Quantum bond vibrations in a C₂₀H₁₄ skeleton with two six-membered rings, one seven-membered ring and one eight-membered ring

In a Su–Schrieffer–Heeger model without Coulomb terms, 20 π electrons in all, each of spin ½, move on 20 carbon atoms, bonded along 1–2–3–4–5–6–7–8–9–10–11–12–1, 2–20–19–18–4, 3–10, 7–17–16–15–14–13–8. The one-electron matrix h has −t on each of the 23 bonds, and each t is the coordinate of its own untruncated oscillator, with the potential (t − 1)²/κ and the quantum ω. In units of an unstrained bond's hopping, κ = 0.5 and ω = 0.1. Enclose the ground energy E, counted from the free oscillators' zero-point energy.

Bounds are rounded outwards (lower ones down, upper ones up), and both terms of a bond's energy are rounded so as to lower it. The tables' gaps come from the printed numbers.

At t = 1, det(x + h) = (x − 1)(x + 1)(x¹⁸ − 22x¹⁶ + 199x¹⁴ − 961x¹² − 2x¹¹ + 2687x¹⁰ + 26x⁹ − 4397x⁸ − 118x⁷ + 4029x⁶ + 228x⁵ − 1829x⁴ − 172x³ + 305x² + 26x − 9). The occupied Hückel levels are −2.459, −2.176, −1.819, −1.627, −1.427, −1.348, −1.092, −1.000, −0.491, −0.146, which before rounding give −27.172. A Lewis structure that doubles 1–12, 2–20, 3–4, 5–6, 7–17, 8–9, 10–11, 13–14, 15–16, 18–19, at t = 1.5, gives E ≤ −10·2.5 = −25.

At any geometry the electrons' energy is at least −tr|X|, with X = h − μ, and tr|X| ≤ tr(A + XA⁻¹X)/2 for every matrix A > 0. That is quadratic in the t's, so H lies above a set of softened harmonic oscillators. For μ = 0 and a diagonal A, each atom adds −A/2. A bond gains −ct², with c the mean of 1/A on its two atoms, and its ground energy is −c/(1 − κc) + (ω/2)(√(1 − κc) − 1).
A = 2, as in McClelland's bound, gives E ≥ −20·1 − 23(0.6667 + 0.0067) = −35.4882. Better, take A = 1.9 on the 14 atoms with two bonds and 2.3 on the six atoms with three bonds:
nine bonds of type 2–2: c = 10/19, 1 − κc = 14/19, energy −0.7143 − 0.0071
ten bonds of type 2–3: c = 210/437, 1 − κc = 332/437, energy −0.6326 − 0.0065
four bonds of type 3–3: c = 10/23, 1 − κc = 18/23, energy −0.5556 − 0.0058
So E ≥ −(14·1.9 + 6·2.3)/2 − 9·0.7214 − 10·0.6391 − 4·0.5614 = −35.3292.

From above, relaxing the bonds to t = 1 + κp, with p the bond order, moves the levels to −3.15, −2.80, −2.38, −2.12, −1.89, −1.73, −1.45, −1.29, −0.69, −0.26, at an elastic cost of 4.180. From the unrounded levels, that determinant gives E ≤ −31.315, and mixing in states with one phonon and one electron–hole pair gives E ≤ −31.376 (50 ms). The unrounded levels' HOMO–LUMO gap goes from 0.399 to 0.681. The tables give upper minus lower bound relative to the upper bound's gain over Hückel, here 4.204. The choice A = |X|, with μ at the Fermi level, makes the inequality exact at one geometry. At the relaxed one its diagonal is 1.66, 2.07, 1.96, 2.02, 1.64, 1.68, 1.95, 1.99, 1.54, 2.03, 1.67, 1.78, 1.64, 1.71, 1.67, 1.70, 1.64, 1.68, 1.78, 1.67. The first two rows are worked above, and each later bound is a separate certificate with a full matrix A.
A | E ≥ | gap
a number | −35.4882 | 98%
by number of bonds | −35.3292 | 94%
|X| with every t ≈ 1.29 | −31.801 | 10%
|X| at the relaxed geometry | −31.599 | 5.3%
optimized (50 ms) | −31.590 | 5.1%

At the relaxed geometry the comparison potential touches the true one and is convex, so for classical nuclei that geometry is the global minimum (to 10⁻⁶ in energy). The optimized A leaves frequencies of 0.60 to 0.88 times ω. Against the determinant it loses 0.275, 2.7% of that in the potential's minimum and 97.3% in zero-point energy, while the phonon admixture gains 0.061. Uncertified:
bonds | Hückel p | relaxed t | mean t in the lower bound
1–2, 2–20 | 0.55 | 1.27 | 1.27
1–12 | 0.70 | 1.36 | 1.35
2–3 | 0.54 | 1.28 | 1.27
3–4 | 0.51 | 1.25 | 1.25
3–10 | 0.49 | 1.25 | 1.24
4–5 | 0.45 | 1.20 | 1.21
4–18 | 0.64 | 1.33 | 1.33
5–6 | 0.77 | 1.41 | 1.40
6–7 | 0.48 | 1.22 | 1.22
7–8 | 0.42 | 1.19 | 1.20
7–17 | 0.65 | 1.36 | 1.34
8–9 | 0.66 | 1.36 | 1.34
8–13 | 0.51 | 1.23 | 1.24
9–10 | 0.50 | 1.23 | 1.24
10–11 | 0.62 | 1.32 | 1.32
11–12 | 0.64 | 1.31 | 1.31
13–14 | 0.72 | 1.39 | 1.37
14–15 | 0.57 | 1.26 | 1.27
15–16 | 0.70 | 1.37 | 1.36
16–17 | 0.59 | 1.27 | 1.28
18–19 | 0.63 | 1.30 | 1.31
19–20 | 0.71 | 1.36 | 1.36

one change | range of relaxed t | E ≥, relaxed A | E ≥, optimized A | E ≤ | gap
ω = 0.03 | as above | −31.401 | −31.400 | −31.335 | 1.6%
ω = 0.3 | as above | −32.163 | −32.101 | −31.479 | 14%
ω = 0.5 | as above | −32.727 | −32.576 | −31.564 | 23%
ω = 1 | as above | −34.137 | −33.668 | −31.731 | 42%
κ = 0.1 | 1.04 to 1.08 | −28.063 | −28.062 | −28.011 | 6.1%
κ = 0.2 | 1.08 to 1.16 | −28.950 | −28.948 | −28.850 | 5.8%
κ = 0.3 | 1.12 to 1.24 | −29.835 | −29.830 | −29.691 | 5.5%
κ = 1.2 | 1.39 to 2.06 | −37.775 | −37.762 | −37.363 | 3.9%
κ = 1.5 | 1.45 to 2.35 | unstable | −40.435 | −39.983 | 3.5%